A two-dimensional donor with Rashba coupling

In effective atomic units, H = ½p² + 1.5(σ_xp_y − σ_yp_x) − 1/r, with Pauli matrices σ. Enclose E, the lowest level with J_z = L_z + σ_z/2 = 3/2, in the 2D continuum.

Bounds, including intermediate ones, are rounded outwards (lower ones down, upper ones up), and each ε up to which W ≥ 0 is proved is rounded down. Gaps and percentages come from the printed numbers.

Without the attraction, H₀ has the lowest band ½p² − √((1.5p_y)² + (1.5p_x)²). Its minimum is at |p| = 1.5, where the energy is E₀ = −1.5²/2 = −1.125.

Absorbing the coupling into a matrix gauge field costs at most (2.25 + 2.25)/2, so the diamagnetic inequality gives E ≥ −2 − 2.25 = −4.25. Giving 0.15p² to the attraction puts its lowest level in this sector, n = 3/2, at −(2/9)/0.3. Then the band of H₀ − 0.15p² starts at −1.5²/1.4 = −45/28. Together, E ≥ −2.3479. From above, the trial function r e^(−λr) with n, m, spin = 3/2, 1, ↑ has ⟨H⟩ = 0.5λ² − (2/3)λ, and λ = 0.67 gives E ≤ −0.2222.

To prove E ≥ ε, show that H − ε has no negative eigenvalue. For a share t of the kinetic energy, write H − ε = [t(p² + λ²)/2 − 1/r] + W. The bracket is diagonal in the Sturmians, which are Coulomb functions with the common exponent λ and ⟨1/r⟩ = 1. Its entries are tλn − 1, with n = radial nodes + |m| + ½, so only the first few are negative. If W ≥ 0, then W ≥ WP(PWP)⁻¹PW for any projector P (Aronszajn), and with P on a few Sturmians that leaves a finite matrix. For one function φ, with w = ⟨s, Wφ⟩ on each Sturmian s, the determinant changes sign, so that one negative eigenvalue is lifted, if ⟨φ, Wφ⟩ + Σw²/(tλn − 1) < 0. Sturmians left out of a table have w = 0.

Take t = 0.263, λ = 2 and ε = −2.06. Then the band of H₀ − 0.1315p² starts at −1.5²/1.474 ≥ −1.52646. That is at least ε + tλ²/2 = −1.534, so W ≥ 0. For the single Sturmian φ with n, m, spin = 3/2, 1, ↑,
  Wφ = [2.211/r + 0.06 + 1.5(σ_xp_y − σ_yp_x)]φ.
The table has each operator's element between s and φ at λ = 1. By scaling, w is their sum with the weights 0.06/2 = 0.03 and 1.5, plus 2.211 for s = φ.
s (n, m, spin) | overlap | σ_xp_y − σ_yp_x | w | tλn − 1 | w²/(tλn − 1)
3/2, 1, ↑ | 3/2 | 0 | 2.256 | −0.211 | −24.12
5/2, 1, ↑ | −√3/2 | 0 | −0.02598 | 0.315 | 0.0021
5/2, 2, ↓ | 0 | √3 | 2.598 | 0.315 | 21.43
The last column and ⟨φ, Wφ⟩ = 2.256 add up to −0.43 < 0. That lifts the bracket's only negative entry, so E ≥ −2.06.

A mixture φ = Σ c·s does better, at t = 0.22, λ = 2 and ε = −1.924. Then the band of H₀ − 0.11p² starts at −1.5²/1.56 = −75/52. That covers ε + tλ²/2 = −1.484. With ⟨X⟩ for ⟨s, Xφ⟩ at λ = 2,
  w = ⟨s, Wφ⟩ = 1.56·n·c − 0.076⟨1⟩ + 1.5⟨σ_xp_y − σ_yp_x⟩.
s (n, m, spin) | c | ⟨1⟩ | ⟨σ_xp_y − σ_yp_x⟩ | w | tλn − 1 | w²/(tλn − 1)
3/2, 1, ↑ | 10 | 7.50000 | −12.1244 | 4.6434 | −0.34 | −63.415
5/2, 1, ↑ | 0 | −2.9159 | 0 | 0.22161 | 0.1 | 0.49111
5/2, 2, ↓ | −7 | −8.75000 | 18.7347 | 1.4671 | 0.1 | 21.524
7/2, 1, ↑ | −2 | −3.50000 | 7.68836 | 0.87854 | 0.54 | 1.4293
7/2, 2, ↓ | 0 | 3.0471 | 0 | −0.23158 | 0.54 | 0.0993
9/2, 1, ↑ | 0 | 1.9365 | 0 | −0.14717 | 0.98 | 0.0221
9/2, 2, ↓ | 1 | 2.2500 | −5.4772 | −1.3668 | 0.98 | 1.9063
11/2, 1, ↑ | 0 | 0 | −1.73205 | −2.5981 | 1.42 | 4.7536
11/2, 2, ↓ | 0 | −1.14564 | 0 | 0.087069 | 1.42 | 0.00534
Here Σ cw = 33.04 and the last column sums to −33.18. Their total is negative, so E ≥ −1.924.

Now P takes all Sturmians with n ≤ N. The upper bound is Rayleigh–Ritz's in the same shells, with its own λ, and both are checked in interval arithmetic.
N | functions | λ | t | lower | upper | gap/binding | seconds, given λ
3/2 | 1 | 2 | 0.263 | −2.06 | −0.2 | 2.4 | 0.009
5/2 | 3 | 2 | 0.24 | −1.961 | −1.77 | 0.25 | 0.008
7/2 | 5 | 2 | 0.228 | −1.914 | −1.844 | 0.091 | 0.009
11/2 | 9 | 2 | 0.222 | −1.8933 | −1.8871 | 0.0081 | 0.009
15/2 | 13 | 2 | 0.222 | −1.89137 | −1.89091 | 6.0e-4 | 0.009
21/2 | 19 | 2 | 0.222 | −1.8912213 | −1.8912139 | 9.7e-6 | 0.01
29/2 | 27 | 2 | 0.22 | −1.891218636 | −1.891218605 | 4.0e-8 | 0.008
The binding energy obeys 0.766218605 ≤ E₀ − E ≤ 0.766218636, and relative gaps use its lower end. The earlier lower bounds fall short of the best upper one by 308% (diamagnetic inequality), 60% (shared kinetic energy), 22% (one-function projection) and 4.3% (mixture).

Perturbation theory from −2/9 adds −4.5 (|m| = 2) at second order. Its total, −4.72, is below the best lower bound by 369% of the binding energy.

At N = 15/2 and λ = 2, a small t leaves more Sturmians with tλn < 1, and a large t makes W ≥ 0 fail sooner:
t | 1/(tλ) | W ≥ 0 is proved up to ε = | lower
0.02 | 25.0 | −1.1880 | none found
0.06 | 8.33 | −1.3169 | none found
0.1 | 5.00 | −1.4500 | −1.8937
0.222 | 2.25 | −1.8901 | −1.89137
0.44 | 1.14 | −2.8890 | −2.890

The best Ritz function's moments (uncertified), with the first trial's in brackets, are ⟨1/r⟩ ≈ 0.994 (0.447), ⟨r⟩ ≈ 1.25 (2.99), ⟨σ_xp_y − σ_yp_x⟩ ≈ −1.86 (0) and ⟨σ_z⟩ ≈ 0.0797 (1.00). The weights of abs(m) = 1 and 2 are 0.53985 and 0.46015.

Other levels, bounded the same way:
sector | level | lower | upper | level − E ≥ | ≤
J_z = 1/2 | 1 | −3.83057 | −3.83032 | −1.93936 | −1.93910
J_z = 5/2 | 1 | −1.59590 | −1.59589 | 0.29531 | 0.29533

The sector's lowest level of H + g(σ_xp_y − σ_yp_x) is concave in g, and its slope is the mean ⟨σ_xp_y − σ_yp_x⟩. So the chords between lower bounds at ±g and E ≤ −1.891218605 enclose that mean.
g | lower at g | lower at −g | mean ≥ | ≤
0.4 | −2.711337098 | −1.224105336 | −2.06 | −1.66
0.04 | −1.966329986 | −1.817637337 | −1.878 | −1.839
0.005 | −1.900523861 | −1.881937319 | −1.8611 | −1.8562